Local-energy lower bounds in the singlet M = 0⁺ sector of charges −1, −1, +3/2 with masses 1, 1, 8 in a plane

Particles 1, 2 and 3 have charges −1, −1, +3/2 and masses 1, 1, 8, and move in a continuous plane, with 1/r potentials. The first two are identical, with spin ½. With ħ = 1,
H = p₁²/2 + p₂²/2 + p₃²/16 − 1.5/r₁ − 1.5/r₂ + 1/r₁₂,
where r₁ and r₂ are measured from particle 3 and p₃ = −p₁ − p₂.
The singlet M = 0⁺ sector has angular momentum 0, even parity under reflection and symmetry in the positions of 1 and 2. Its continuum starts at E∞ = −4, the 1s energy of the pair (1, 3), whose reduced mass is 8/9. Bound the bottom E₁ of its spectrum from below without knowing any higher level, with gaps relative to the binding energy B = E∞ − E₁.

Bounds and the final range are rounded outwards (lower ends down, upper ends up). Gaps come from the printed numbers.

Barta's inequality. Take φ = exp(−S), which needn't be normalizable. Writing ψ = φf gives ⟨H⟩ = ∫ |φ|² Σᵢ|∇ᵢf|²/(2mᵢ) + ⟨Hφ/φ⟩, so E₁ is at least the infimum of the local energy Hφ/φ = V + Σᵢ(ΔᵢS − |∇ᵢS|²)/(2mᵢ). The poles of the potential V cancel if S's slope in each distance is exactly that pair's reduced mass times its attraction, divided by ½ (in a plane), here (8/9) × 1.5/0.5 and −0.5 × 1/0.5. That gives S₀ = (8/3)r₁ + (8/3)r₂ − r₁₂ and, with θᵢ the angle at particle i,
Hφ/φ = −9 + (8/3) cos θ₁ + (8/3) cos θ₂ − (8/9) cos θ₃.
This is least on a straight line, since a stationary triangle would need all three cosines' coefficients to share a strict sign. With particle 1, 2 or 3 in the middle it is −89/9, −89/9 or −25/9, so E₁ ≥ −89/9. Dropping the repulsion and p₃² gives −9, which is better. From above, 154 Hylleraas terms give E₁ ≤ −5.3745, which sets the scale B ≈ 1.375.

Cubic corrections. Take S = S₀ + P/(ℓ² + r₁² + r₂²) with ℓ = 0.9, where the cubic P leaves those slopes unchanged wherever two particles meet. Hφ/φ is concave in P, so the best P solves a convex problem. Its terms were dropped one at a time, always the one least missed on a sample of triangles. The table admits them in the reverse order, and gives the best bound so far:
term added | E₁ ≥ | gap/B
r₁₂² | −89/9 | 3.3
(r₁ + r₂)(r₁r₂ − r₁₂²) | −8.43 | 2.2
(r₁³ + r₂³) | −7.29 | 1.4
r₁₂³ | −7.26 | 1.4
[r₁r₂(r₁ + r₂ − r₁₂) + r₁₂(r₁² + r₂²)/2] | −6.96 | 1.2
(r₁² + r₂²) | −6.89 | 1.1
With all the terms, ℓ = 0.07 gives −8.17, ℓ = 0.2 gives −7.57, ℓ = 0.4 gives −7.17 and ℓ = 2 gives −7.33.

Certificates. Clearing denominators turns Hφ/φ − E into a polynomial of degree 11, and its Bernstein coefficients are checked to be nonnegative on boxes of size and shape that cover all triangles, however large. With P's coefficients rounded, which can cost a little,
P = 0.57r₁₂² − 0.46(r₁ + r₂)(r₁r₂ − r₁₂²) proves E₁ ≥ −8.44;
P = 0.68r₁₂² − 0.64(r₁³ + r₂³) − 0.21(r₁ + r₂)(r₁r₂ − r₁₂²) proves E₁ ≥ −7.31;
P = 0.656r₁₂² − 1.23(r₁³ + r₂³) − 0.586r₁₂³ − 0.863(r₁ + r₂)(r₁r₂ − r₁₂²) + 1.12[r₁r₂(r₁ + r₂ − r₁₂) + r₁₂(r₁² + r₂²)/2] proves E₁ ≥ −6.96. On a few triangles, the local energy of S₀ compares as follows with that for the last P, whose three parts use the unrounded slopes:
r₁, r₂, r₁₂ | Hφ/φ for S₀ | S's three slopes | V | terms linear in S | quadratic term | Hφ/φ
0.3, 0.6, 0.6 | −6.2 | 2.58, 1.99, −0.0978 | −5.833 | 5.756 | −5.890 | −5.967
0.3, 1.5, 1.2 | −9.9 | 2.75, 1.27, 0.136 | −5.17 | 5.75 | −5.42 | −4.84
0.3, 1.5, 1.8 | −2.8 | 2.86, 1.40, −0.0272 | −5.4 | 5.7 | −5.1 | −4.8
0.6, 0.9, 1.2 | −4.6 | 2.39, 1.76, 0.111 | −3.3 | 2.0 | −5.2 | −6.5
0.9, 1.2, 1.5 | −5.3 | 2.23, 1.67, 0.144 | −2.25 | 1.09 | −4.76 | −5.92
1.8, 2.4, 3 | −5.3 | 2.27, 1.62, 0.0258 | −1.1250 | 0.4037 | −4.4414 | −5.1627

What holds the cubic bound down at ℓ = 0.9. The dual optimum (uncertified) is a distribution over the triangles where Hφ/φ is least, here with r₁ ≤ r₂. Each row merges nearby triangles and shows the heaviest:
weight | r₁, r₂, r₁₂
43% | 0.59, 0.59, 1.05
29% | 0.203, 0.203, ≈ 0 (flat)
18% | infinitely large, as ≈ 0 : 1.00 : 1.00 (flat)
8% | ≈ 0, 0.460, 0.460 (flat)
2% | infinitely large, as 1.00 : 1.00 : ≈ 0 (flat)
< 1% | all others

Higher degrees. Take S = S₀ + P/(ℓ² + r₁² + r₂²)ⁿ, with P of degree 2n + 1 and ℓ from a coarse scan:
n | coefficients | ℓ | E₁ ≥ | gap/B | seconds
1 | 6 | 0.9 | −6.89 | 1.1 | 0.3
2 | 23 | 0.6 | −5.687 | 0.23 | 1
3 | 55 | 0.4 | −5.4559 | 0.059 | 5
4 | 106 | 0.3 | −5.4032 | 0.021 | 30
So −5.4032 ≤ E₁ ≤ −5.3745. The binding energy lies between 1.3745 and 1.4032.